Ground-state energy of soft matter in 6 dimensions with the flat-topped repulsion exp(−(r/1.26)⁸)

Identical classical particles lie in 6 dimensions at mean density 1, with the pair energy v(r) = exp(−(r/1.26)⁸). They may coincide. Bound e₀, the infimum of the energy per particle e over all periodic configurations, with any cell and any number of particles in it.

Bounds are rounded outwards (lower ones down, upper ones up). Unless stated otherwise, gaps come from the printed bounds, and shares of the gap are rounded so that they add up.

Poisson summation gives, for any smooth and rapidly falling radial h,
e = [ĥ(0) − h(0)]/2 + ½ Σ n (v − h)(r) + ½ Σ m ĥ(k),
where n is the mean number of partners at distance r, m ≥ 0 is the Bragg intensity at |k| > 0 (1 for each reciprocal vector of a lattice), and transforms use exp(−2πik·x). The first term is Cohn and Kumar's bound if h ≤ v and ĥ ≥ 0. Numerically v̂(0) = 19.00, and v̂ dips to −0.37 at k = 0.95, so h = v isn't allowed. The E₆* crystal has its first Bragg shell at 1.290, and putting that at the dip would take (1.290/0.95)⁶ = 6.3 particles per site.

The best trial crystal from a wider scan, and four of its rivals, with each pair on a site costing v(0) = 1. Both v and e use the unrounded r, and e covers all shells, with the tail bounded.
crystal | per site | first three r (n) on other sites | v(r) | e, at most
E₆ | 4 | 1.626 (288), 2.299 (1080), 2.816 (2880) | 0.000458, <10⁻¹², <10⁻¹² | 1.566
E₆ | 3 | 1.55 (216), 2.192 (810), 2.684 (2160) | 0.00531, <10⁻¹², <10⁻¹² | 1.574
E₆* | 4 | 1.594 (216), 1.953 (288), 2.521 (1728) | 0.00140, <10⁻¹², <10⁻¹² | 1.652
D₆ | 4 | 1.587 (240), 2.245 (1008), 2.749 (2176) | 0.00175, <10⁻¹², <10⁻¹² | 1.711
E₆* | 3 | 1.52 (162), 1.861 (216), 2.403 (1296) | 0.0114, 1.4×10⁻¹⁰, <10⁻¹² | 1.921
Thick alternating slabs of two crystals do better: E₆ with 4 per site (volume 0.89 per particle, e ≤ 1.6996) and E₆ with 3 per site (volume 1.1 per particle, e ≤ 1.2818). The lever rule gives them 10/21 and 11/21 of the particles, so e₀ ≤ 1.481.

A certificate of degree 3. With x = 0.6πr² and y = πk²/0.6, the transform takes x, x², x³ times e⁻ˣ to 3 − y, 12 − 8y + y², 60 − 60y + 15y² − y³ times 0.6^(−3) e⁻ʸ. So
h = (0.993 + 0.112x + 0.00158x² − 0.0128x³) e⁻ˣ has
ĥ = 0.6^(−3) (0.57996 + 0.64336y − 0.19042y² + 0.0128y³) e⁻ʸ.
Interval arithmetic proves h ≤ v and ĥ ≥ 0. It's nearly tight at r = 0 (v = 1.000, h = 0.9930), r = 1.6 (v = 0.001158, h = 0.001059) and k = 1.25 (ĥ = 0.00014). With ĥ(0) = 2.6850 it gives e₀ ≥ 0.84.

Higher degrees, verified in the same way, with the best of five widths. Gaps are relative to the upper bound. The shells (uncertified) are the first with a weight over 0.001 in the relaxed optimum, the cheapest n, m ≥ 0 that obey Poisson's formula to that degree. No configuration need have them.
degree | x/πr² | r (n) | k (m) | lower bound | gap | seconds (for that width)
3 | 0.6 | 0 (1.34), 1.596 (314) | 1.249 (220) | 0.879 | 41% | 0.04
7 | 0.6 | 0 (2), 1.591 (275), 2.432 (2265) | 1.104 (92.6), 1.739 (1224) | 1.211 | 18% | 0.09
15 | 0.5 | 0 (2.14), 1.592 (268), 2.355 (1511) | 1.087 (85.5), 1.609 (486) | 1.273 | 14% | 0.1
27 | 1 | 0 (2.14), 1.591 (268), 2.35 (1469) | 1.087 (85.3), 1.605 (468) | 1.276 | 14% | 0.3
Degree 41 gave no better verified bound. So 1.276 ≤ e₀ ≤ 1.481.

The gap, from unrounded values, shell by shell in the best trial state (within a slab, m is multiplied by its density):
crystal, per site | shell | n or m | share of gap
E₆, 4 | r = 0 | 3 | under 0.1%
E₆, 4 | r = 1.595 | 288 | 0.2%
E₆, 4 | k = 1.024 | 60.7 | 18.2%
E₆, 4 | k = 1.254 | 80.9 | 22.9%
E₆, 3 | r = 0 | 2 | under 0.1%
E₆, 3 | r = 1.575 | 216 | 4.5%
E₆, 3 | k = 1.037 | 49.1 | 9.3%
E₆, 3 | k = 1.27 | 65.5 | 20.3%
The density difference between the slabs, which is intensity near k = 0, supplies 9.8%. Farther shells supply 14.8%.

The last h also proves e₀ ≥ 1.776ρ − 0.5 at every density ρ. If no two particles are closer than r₀, h ≤ v is only needed beyond it, and degree 41 gives e ≥ 1.357 for r₀ = 0.2, e ≥ 1.470 for r₀ = 0.3 and e ≥ 1.930 for r₀ = 0.5. So no configuration that keeps all particles 0.5 apart can reach e₀.